Handy–Bessis bounds for a linear rotor in the potential −25 cos²θ, with M = 3

A linear rigid rotor at an angle θ to a field has H = J² + V, with V = −25 cos²θ, in units of its rotational constant. Its angular momentum about the field is M = 3, and J is not truncated. Bound the lowest level of this sector, E₀.

Bounds, including derived ones, are rounded outwards (lower ones down, upper ones up). Widths and widening factors come from the printed numbers, and keep two significant digits.

Let z = cos θ, with a prime for d/dz. The lowest state has no node, so μₜ = ∫zᵗ Gψ dz, with G = (1 − z²)^(3/2), are the moments of a positive measure. For a test function Gh, (H − E)Gh = GR with
  R = (z² − 1)h″ + 8zh′ + (−25z² + 12 − E)h.
At E = E₀, ∫GRψ dz = 0. Taking h = zᵗ for even t gives
  −25μₜ₊₂ + [(t + 3)(t + 4) − E]μₜ − t(t − 1)μₜ₋₂ = 0
With μ₀ = 1, in terms of E alone,
  μ₂ = 0.48 − 0.04E
  μ₄ = (310 − 42E + E²)/625
  μ₆ = (13760 − 2362E + 98E² − E³)/15625
  μ₈ = (1005900 − 194840E + 10432E² − 188E³ + E⁴)/390625
  μ₁₀ = (113514800 − 23417980E + 1434664E² − 33848E³ + 320E⁴ − E⁵)/9765625

Their Hankel matrix must be positive, also when weighted by 1 − z². For instance,
  μ₄ − μ₂² = (166 − 18E)/625 ≥ 0
  μ₂μ₆ − μ₄² = (69020 − 16064E + 1154E² − 26E³)/390625 ≥ 0
Where that fails, some h has R > 0, which the integral above forbids at E₀. At E = 7.3,
  h = z⁴ + 0.7z² + 0.4
  h′ = 4z³ + 1.4z
  h″ = 12z² + 1.4
  R = −25z⁶ + 31.2z⁴ − 6.11z² + 0.48
R is positive for −1 < z < 1, with minimum 0.15 at z ≈ ±0.337. As h > 0 too, the local energy E + R/h exceeds E, and E₀ > 7.3 (Barta).
At E = 8.26,
  h = z⁶ + 1.7z⁴ + 2.66z² + 1.427
  h′ = 6z⁵ + 6.8z³ + 5.32z
  h″ = 30z⁴ + 20.4z² + 5.32
  R = −25z⁸ + 39.24z⁶ − 15.342z⁴ + 1.7534z² + 0.01698
R is positive for −1 < z < 1, with minimum 0.011 at z ≈ ±0.512. Also h > 0, so E₀ > 8.26.
At E = 9.6,
  h = −z² − 0.6
  h′ = −2z
  h″ = −2
  R = 25z⁴ − 5.4z² + 0.56
R is positive for −1 < z < 1, with minimum 0.27 at z ≈ ±0.329. Here h < 0, so the local energy E + R/h is below E, and E₀ < 9.6.
At E = 8.324,
  h = −z⁶ − 2.3z⁴ − 3.47z² − 1.88
  h′ = −6z⁵ − 9.2z³ − 6.94z
  h″ = −30z⁴ − 27.6z² − 6.94
  R = 25z⁸ − 24.176z⁶ + 7.0952z⁴ − 0.61572z² + 0.02912
R is positive for −1 < z < 1, with minimum 0.0088 at z ≈ ±0.653. Here h < 0, so the local energy E + R/h is below E, and E₀ < 8.324.
The table has the best bounds found as more moments are used, each with an exactly checked h. Diagonalization guides the search for E. The interval's width is relative to the first excitation energy in this sector, E₁ − E₀ ≈ 3.89.

moments up to | largest parity block | E₀ | width | seconds
z² | 1 | [−13.2, 12.1] | 6.5 | 0.02
z⁴ | 2 | [0.5, 9.3] | 2.3 | 0.02
z⁶ | 2 | [7.5, 8.45] | 0.24 | 0.03
z⁸ | 3 | [8.271, 8.320] | 0.013 | 0.03
z¹⁰ | 3 | [8.3062, 8.3084] | 5.7×10⁻⁴ | 0.03
z¹² | 4 | [8.307685, 8.307753] | 1.7×10⁻⁵ | 0.03
z¹⁴ | 4 | [8.3077305, 8.3077323] | 4.6×10⁻⁷ | 0.03

With moments up to z⁸: leaving out the matrix weighted by 1 − z² widens the interval to [−444.6, 8.320], by a factor of 9200.

E₀ is concave in the coefficient of z² in V, with slope ⟨z²⟩. The same method gives E₀ ≥ 8.1050689 at −26 and E₀ ≥ 8.5046755 at −24. The chords to E₀ ≤ 8.3077323 at −25 put ⟨z²⟩ in [0.1969, 0.2027], and diagonalization gives 0.1998.

Perturbation theory about the free rotor multiplies its lowest state by 1 + h₁ + h₂ + …, with
  h₁ = (25/18)z²
  h₂ = (20000z² + 50625z⁴)/64152
Its partial sums, of the terms as rounded, compare with the best bounds on E₀ as follows.

order | energy term | sum | (sum − nearer bound)/(E₁ − E₀)
0 and 1 | 83/9 ≈ 9.22222222 | 9.22222222 | 0.24
2 | −5000/8019 ≈ −0.62351914 | 8.59870308 | 0.075
3 | ≈ −0.20724758 | 8.39145550 | 0.022
4 | ≈ −0.06634418 | 8.32511132 | 0.0045
5 | ≈ −0.01738135 | 8.30772997 | −1.4×10⁻⁷
6 | ≈ −0.00242402 | 8.30530595 | −6.2×10⁻⁴

Let E* be the lowest level for M = 4. With test functions (1 − z²)² h,
  R = (z² − 1)h″ + 10zh′ + (−25z² + 20 − E)h
  −25μₜ₊₂ + [(t + 4)(t + 5) − E]μₜ − t(t − 1)μₜ₋₂ = 0
  μ₂ = 0.8 − 0.04E
  μ₄ = (790 − 62E + E²)/625
  μ₆ = (50880 − 4954E + 134E² − E³)/15625
At E = 16.8,
  h = z⁴ + z² + 0.7
  h′ = 4z³ + 2z
  h″ = 12z² + 2
  R = −25z⁶ + 30.2z⁴ − 4.3z² + 0.24
R is positive for −1 < z < 1, with minimum 0.076 at z ≈ ±0.281. Also h > 0, so E* > 16.8.
At E = 17.32,
  h = −z⁴ − 1.7z² − 1.26
  h′ = −4z³ − 3.4z
  h″ = −12z² − 3.4
  R = 25z⁶ − 12.18z⁴ + 1.544z² + 0.0232
R is positive for −1 < z < 1, with minimum 0.023 at z = 0. Here h < 0, so the local energy E + R/h is below E, and E* < 17.32.
Moments up to z¹⁴ put E* in [17.24796337, 17.24796369], and E* − E₀ in [8.94023107, 8.94023319].